The equation of state of the attractive Hubbard model on the plaquette ladder

Spin-½ electrons move on an infinite one-dimensional lattice with sites A, B, C and D in each cell. Each cell's bonds, with the far end's cell offset in brackets, are of three types:
  α (in plaquettes): A–B, C–D, with t = 1
  β (in plaquettes): A–C, B–D, with t = 1
  γ (between plaquettes): B–A(1), D–C(1), with t = 0.5
Each site has three bonds.

  H = −Σ_bonds t T_ij + Σ_sites U d_i,

with T_ij = Σ_σ (c†_iσ c_jσ + h.c.), n_i = n_i↑ + n_i↓ and d_i = n_i↑ n_i↓. Here U = −4. Let e(n) be the ground-state energy per site at n electrons per site. What do bounds on it prove about the chemical potential, the charge gap at n = 1 and phase separation?

Bounds are rounded outwards (lower ones down, upper ones up), and the lines' intercepts down. Percentages come from the printed numbers.

Lower bounds come from Anderson's argument. In a symmetry-averaged state equivalent terms have equal means, so one cell of H − μ Σ n_i has the same mean as any cluster operator h with the same total coefficient for each type of term. That mean is at least the lowest level of h over all particle numbers. All sites are equivalent. The coefficients are optimized on the sites A0 B0 D0 A1, and then on A0 B0 C0 D0 A1 B1 C1 D1, there with T_ij and S_i·S_j allowed on further pairs (S_i the spin at i), in 3 s a point. Sites are named by position, so B1 is site B of cell 1. Upper bounds are from matrix-product states of bond dimension up to 56. The gap between the two is given relative to the energy that the upper bound gains over uncorrelated sites, filled at random so as to minimize just the on-site terms.

At n = 1, with sites numbered from 1 as listed, the coefficients on four sites, at μ = −2, round to
  h = −2 T_12 − 2 T_23 − T_24 − 0.98 d_1 − 14.11 d_2 − 0.97 d_3 + 0.06 d_4 + 0.49 n_1 + 7.05 n_2 + 0.49 n_3 − 0.03 n_4.
With 0, 1, 2, … electrons the lowest levels are about 0.00, −0.76, −3.182, −3.181, −3.179, −3.175, −3.175, −0.76, 0.00. The proved minimum gives e ≥ [−3.1822 − 2 × 4]/4 ≥ −2.7956. A separate certificate, not shown, has less rounded coefficients, and its own minimum over all particle numbers gives −2.7947.

The table's other lower bounds, including all those on 8 sites, come from separate certificates that are not shown. Unless stated otherwise, what follows uses the better lower bound in each row. Each certificate holds at every density, as a line of slope μ below e(n).
n | lower bound, 4 sites | lower bound, 8 sites | upper bound | uncorrelated sites | gap | the better bound's line
1/8 | −0.4116 | −0.3880 | −0.3812 | −0.2500 | 5.2% | −0.0002 − 3.103n
1/4 | −0.8229 | −0.7759 | −0.7568 | −0.5000 | 7.4% | −0.0377 − 2.953n
3/8 | −1.2343 | −1.1356 | −1.1202 | −0.7500 | 4.2% | −0.0676 − 2.848n
1/2 | −1.6457 | −1.4894 | −1.4734 | −1.0000 | 3.4% | −0.2474 − 2.484n
5/8 | −1.9736 | −1.7729 | −1.7536 | −1.2500 | 3.8% | −0.3611 − 2.259n
3/4 | −2.2662 | −2.0549 | −2.0285 | −1.5000 | 5.0% | −0.3794 − 2.234n
7/8 | −2.5381 | −2.3195 | −2.2964 | −1.7500 | 4.2% | −0.4742 − 2.109n
1 | −2.7947 | −2.5818 | −2.5592 | −2.0000 | 4.0% | −0.6158 − 1.966n
5/4 | −3.2662 | −3.0549 | −3.0285 | −2.5000 | 5.0% | −0.7862 − 1.815n
Exactly, e(0) = 0 and e(2) = −4.

Since e is convex, its slopes on either side of n lie between those of any chords to a lower and a higher density. The best chords give:
  n = 1/8: μ ≥ (−0.3880 − 0)/0.125 ≥ −3.11 and μ ≤ (−0.7568 + 0.3880)/0.125 ≤ −2.95
  n = 1/4: μ ≥ (−0.7759 − 0)/0.25 ≥ −3.11 and μ ≤ (−1.4734 + 0.7759)/0.25 ≤ −2.79
  n = 3/8: μ ≥ (−1.1356 + 0.3812)/0.25 ≥ −3.02 and μ ≤ (−1.4734 + 1.1356)/0.125 ≤ −2.70
  n = 1/2: μ ≥ (−1.4894 + 0.7568)/0.25 ≥ −2.94 and μ ≤ (−2.0285 + 1.4894)/0.25 ≤ −2.15
  n = 5/8: μ ≥ (−1.7729 + 1.4734)/0.125 ≥ −2.40 and μ ≤ (−2.5592 + 1.7729)/0.375 ≤ −2.09
  n = 3/4: μ ≥ (−2.0549 + 1.4734)/0.25 ≥ −2.33 and μ ≤ (−2.5592 + 2.0549)/0.25 ≤ −2.01
  n = 7/8: μ ≥ (−2.3195 + 1.4734)/0.375 ≥ −2.26 and μ ≤ (−2.5592 + 2.3195)/0.125 ≤ −1.91
  n = 1: μ ≥ (−2.5818 + 1.7536)/0.375 ≥ −2.21 and μ ≤ (−3.0285 + 2.5818)/0.25 ≤ −1.78
  n = 5/4: μ ≥ (−3.0549 + 2.5592)/0.25 ≥ −1.99 and μ ≤ (−4 + 3.0549)/0.75 ≤ −1.26
The charge gap at n = 1, the jump of the slope, is at most −1.78 + 2.21 = 0.43. Chords cannot show that it is positive.

If two densities coexist, e is linear between them. That rules out these pairs, and any that enclose them:
  0 and 3/8: mixed with weights 2/3 and 1/3, they have energy at least −0.3786, but e(1/8) ≤ −0.3812;
  1/8 and 1/2: mixed with weights 2/3 and 1/3, they have energy at least −0.7552, but e(1/4) ≤ −0.7568;
  3/8 and 5/8: mixed with weights 1/2 and 1/2, they have energy at least −1.4543, but e(1/2) ≤ −1.4734;
  3/4 and 5/4: mixed with weights 1/2 and 1/2, they have energy at least −2.5549, but e(1) ≤ −2.5592;
  1 and 2: mixed with weights 3/4 and 1/4, they have energy at least −2.9364, but e(5/4) ≤ −3.0285.

At a given μ the density minimizes e − μn. A line a + sn and a trial value Φ of e − μn then require a + (s − μ)n ≤ Φ.
  At μ = −2.8 the state with n = 1/2 reaches −0.0734, so n ≥ (−0.0734 + 0.0002)/(−3.103 + 2.8) ≥ 0.24 and n ≤ (−0.0734 + 0.3611)/(−2.259 + 2.8) ≤ 0.54.
  At μ = −2.6 the state with n = 1/2 reaches −0.1734, so n ≥ (−0.1734 + 0.0676)/(−2.848 + 2.6) ≥ 0.42 and n ≤ (−0.1734 + 0.3611)/(−2.259 + 2.6) ≤ 0.56.
  At μ = −2.3 the state with n = 1/2 reaches −0.3234, so n ≥ (−0.3234 + 0.0676)/(−2.848 + 2.3) ≥ 0.46 and n ≤ (−0.3234 + 0.4742)/(−2.109 + 2.3) ≤ 0.79.
  At μ = −2.1 the state with n = 1 reaches −0.4592, so n ≥ (−0.4592 + 0.3611)/(−2.259 + 2.1) ≥ 0.61 and n ≤ (−0.4592 + 0.7862)/(−1.815 + 2.1) ≤ 1.15.